First stop band for sound in a laminate of four layers

Longitudinal waves cross an infinite laminate of period 1, obeying −(p u′)′ = λ w u with λ = (2πν)². Its layers have thicknesses d = 0.2, 0.6, 0.1 and 0.1, moduli p = 2, 20, 2 and 5, and densities w = 8, 5, 3 and 12. Bound the frequencies ν₁ and ν₂ at the edges of the first gap.

Bounds are rounded outwards (lower ones down, upper ones up). Percentages come from the printed numbers, and those after “at least” are rounded down.

The edges are the two lowest antiperiodic eigenvalues λⱼ = 1/xⱼ, and by Hadamard's theorem the period's transfer matrix has (2 + tr T)/4 = Π(1 − λxⱼ). A layer with r = d/p, m = wd and φ² = λrm multiplies (u, pu′) by [[cos φ, r sin φ/φ], [−λm sin φ/φ, cos φ]]. The running product T is a power series with exact rational coefficients, shown here cut short and rounded:

through layer | r | m | T₁₁ | T₁₂ | T₂₁ | T₂₂
1 | 0.1 | 1.6 | 1 − 0.08λ + 0.0010667λ² | 0.1 − 0.0026667λ | −1.6λ + 0.042667λ² | 1 − 0.08λ + 0.0010667λ²
2 | 0.03 | 3 | 1 − 0.173λ + 0.0070042λ² | 0.13 − 0.010017λ | −4.6λ + 0.39967λ² | 1 − 0.425λ + 0.017504λ²
3 | 0.05 | 0.3 | 1 − 0.4105λ + 0.028869λ² | 0.18 − 0.032367λ | −4.9λ + 0.48682λ² | 1 − 0.4715λ + 0.023804λ²
4 | 0.02 | 1.2 | 1 − 0.5205λ + 0.043948λ² | 0.2 − 0.044037λ | −6.1λ + 1.0430λ² | 1 − 0.6995λ + 0.069190λ²

The full, unrounded product has
(2 + tr T)/4 ≈ 1 − 0.305 λ + 0.0282843 λ² − 0.000965482 λ³ + 1.70585×10⁻⁵ λ⁴ − 1.84428×10⁻⁷ λ⁵ + …

The xⱼ are the Green's operator's eigenvalues, all positive, and Newton's identities give its traces sₙ = Σ xⱼⁿ:
s₁ = Σr Σm/4 = 0.2×6.1/4 = 0.305
s₂ ≈ 0.305 s₁ − 0.0282843 × 2 ≈ 0.0364564
s₃ ≈ 0.305 s₂ − 0.0282843 s₁ + 0.000965482 × 3 ≈ 0.00538894
s₄ ≈ 0.305 s₃ − 0.0282843 s₂ + 0.000965482 s₁ − 1.70585×10⁻⁵ × 4 ≈ 0.000838721
s₅ ≈ 0.305 s₄ − 0.0282843 s₃ + 0.000965482 s₂ − 1.70585×10⁻⁵ s₁ + 1.84428×10⁻⁷ × 5 ≈ 0.000134305

Since x₁ ≤ s₁, ν₁ ≥ 0.288 (Lyapunov, Krein). The ratio sₙ/sₙ₋₁ bounds x₁ from below, being a weighted mean of the xⱼ. Likewise the roots of (s₃ − xs₂)(s₅ − xs₄) = (s₄ − xs₃)² are Ritz values, and bound x₁ and x₂ from below. From these s₂ to s₅, x² − 0.24508x + 0.013221 ≈ 0, so x₁ ≥ 0.16490 and x₂ ≥ 0.0801. Each leaves less of s₅ for the other: x₁⁵ + x₂⁵ ≤ s₅, with x₂ ≤ x₁, gives x₁ ≤ 0.16729 and x₂ ≤ 0.105. The exact traces confirm all four. Without rounding, in terms of ν = 1/(2π√x), and ending at other traces, against a true gap of about 0.13526 (uncertified, from the roots of 2 + tr T):

last trace | ν₁ | ν₂ | share of the gap proved
1 | ≥ 0.288 | ≥ 0.407 | none
2 | [0.364, 0.461] | ≥ 0.433 | none
3 | [0.380, 0.414] | ≥ 0.442 | 20.7%
4 | [0.385, 0.401] | [0.456, 0.905] | 40.7%
5 | [0.3891, 0.3920] | [0.492, 0.563] | 73.9%
6 | [0.39000, 0.39026] | [0.518, 0.530] | 94.4%
7 | [0.390087, 0.390107] | [0.5243, 0.5260] | 99.2%
8 | [0.3900940, 0.3900956] | [0.52519, 0.52545] | 99.9%
9 | [0.3900945, 0.3900947] | [0.525328, 0.525365] | 99.98%

Nine traces take 16 ms and forbid 0.3900947 < ν < 0.525328, a band 30% as wide as its central frequency. By their upper bounds, the two edges supply at least 54% and 30% of s₁, and 85% and 14% of s₃. The travel time is Σ√(rm) ≈ 0.400 + 0.300 + 0.122 + 0.155, so Bragg's condition gives ν ≈ 0.512, inside the gap.